Vibrational levels v = 0 to 5 of ²⁰³Tl²⁰⁵Tl

The ³Π state of ²⁰³Tl²⁰⁵Tl, not rotating and with electron spin ignored, is modelled in cm⁻¹ on the whole line by

H = −0.1653 d²/dx² + V, V = 8500y² − 300y³ + 900y⁴ + 200y⁵ + 1000y⁶, y = 1 − e⁻ˣ < 1.

Here x = 1(r − 3.181) for a bond length r in Å, and the reduced mass 101.98 u gives the kinetic coefficient K = 0.1653. V was fitted to B3LYP/def2-TZVPP energies from 2.91 to 3.58 Å (rms error 0.1 cm⁻¹ about its unrounded minimum) and made to keep a single well outside that range; the rounded numbers define H.

Enclose the eigenvalues E₀ < … < E₅. Could a single Morse curve have these 6 levels? All claims are about this model, not about experiment.

Bounds, including derived ones and any figure marked "at least", are rounded outwards (lower ones down, upper ones up). Unless stated otherwise, widths and differences come from the printed numbers.

A lower bound on E₅ from a trial function needs one on E₆ first. The Morse curve M = 8530(y − 0.0005)² − 0.8 lies under V, since V − M ≈ 0.7979 + 8.53y − 30y² − 300y³ + 900y⁴ + 200y⁵ + 1000y⁶ is never negative for y ≤ 1 (Sturm's theorem). Its levels, 75.06262(v + ½) − 0.1653(v + ½)² − 0.8, are lower bounds by the min–max principle: E₀ ≥ 36.6, E₁ ≥ 111.4, E₂ ≥ 185.8, E₃ ≥ 259.8, E₄ ≥ 333.6, E₅ ≥ 407.0 and E₆ ≥ 480.1.

As trial functions take φ_v = exp(−(226.69 − v)x − 227.3e⁻ˣ) L_v^(453.38 − 2v)(454.6e⁻ˣ), with L a Laguerre polynomial. They are the eigenfunctions of a Morse curve close to 8540.3(y − 0.000484)², and their mean energies ε and variances σ² are rational. Kato's inequalities, ε − σ²/(β − ε) ≤ E_v ≤ ε + σ²/(ε − α) for E_(v−1) ≤ α < ε < β ≤ E_(v+1), pass each level's best bound so far to its neighbour. Going down, the first step is 407.88990 − 0.5760/(480.1 − 407.88990) for E₅. Going up from E₀ ≤ 37.4556, the first step is 112.12699 + 0.1970/74.67139 for E₁.

v | ε | σ² | lower | upper
0 | 37.45552 | 0.09884 | 37.4541 | 37.4556
1 | 112.12699 | 0.1970 | 112.1243 | 112.1297
2 | 186.50484 | 0.1930 | 186.5022 | 186.5075
3 | 260.59039 | 0.1876 | 260.5878 | 260.5930
4 | 334.38498 | 0.2815 | 334.3811 | 334.3888
5 | 407.88990 | 0.5760 | 407.8819 | 407.8978

Lehmann's method uses all functions at once: if (H − λ)(H − 480.1) is negative on a j-dimensional space, at least j levels lie between λ and 480.1, and as at most 6 lie below that, E_(6−j) > λ. Take exp(−(221.69 + k)x − 227.3e⁻ˣ) for k = 0, …, N − 1, which span φ₀ to φ₅ at N = 6. With Ritz values from above, the widths, in parts per million of the fundamental (74.67 cm⁻¹), are as follows. The first row is the table above, and the others are taken before rounding. Only the first row's time includes optimizing the exponents.

functions | E₀ | E₁ | E₂ | E₃ | E₄ | E₅ | time
one each | 20 | 72 | 71 | 70 | 100 | 210 | 700 ms
N = 6 | <0.001 | 0.036 | 1.1 | 7.2 | 21 | 94 | 8 ms
N = 10 | <0.001 | <0.001 | <0.001 | <0.001 | <0.001 | 0.26 | 9 ms
N = 14 | <0.001 | <0.001 | <0.001 | <0.001 | <0.001 | <0.001 | 10 ms

For v = 2 and 3, ε is provably below E_v (by up to 0.00028), so the mean alone would have been a false upper bound. The best of these enclosures for ²⁰³Tl²⁰⁵Tl, rounded outwards, are:

v | E_v | E_v − 2E_(v−1) + E_(v−2)
0 | [37.454317, 37.454318] | –
1 | [112.126872, 112.126873] | –
2 | [186.505122, 186.505123] | [−0.294307, −0.294303]
3 | [260.590411, 260.590412] | [−0.292963, −0.292959]
4 | [334.384053, 334.384054] | [−0.291649, −0.291645]
5 | [407.887332, 407.887333] | [−0.290365, −0.290361]

A Morse spectrum has equal second differences, so these levels are not one. Extrapolating it from the lowest three gives 10E₂ − 15E₁ + 6E₀ for v = 5. That lies in [407.874027, 407.874058], and is too low by at least 0.013 cm⁻¹.

Gaps and ratios use the printed bounds unless stated. Intermediate decimals and uncertified values are each rounded from full precision.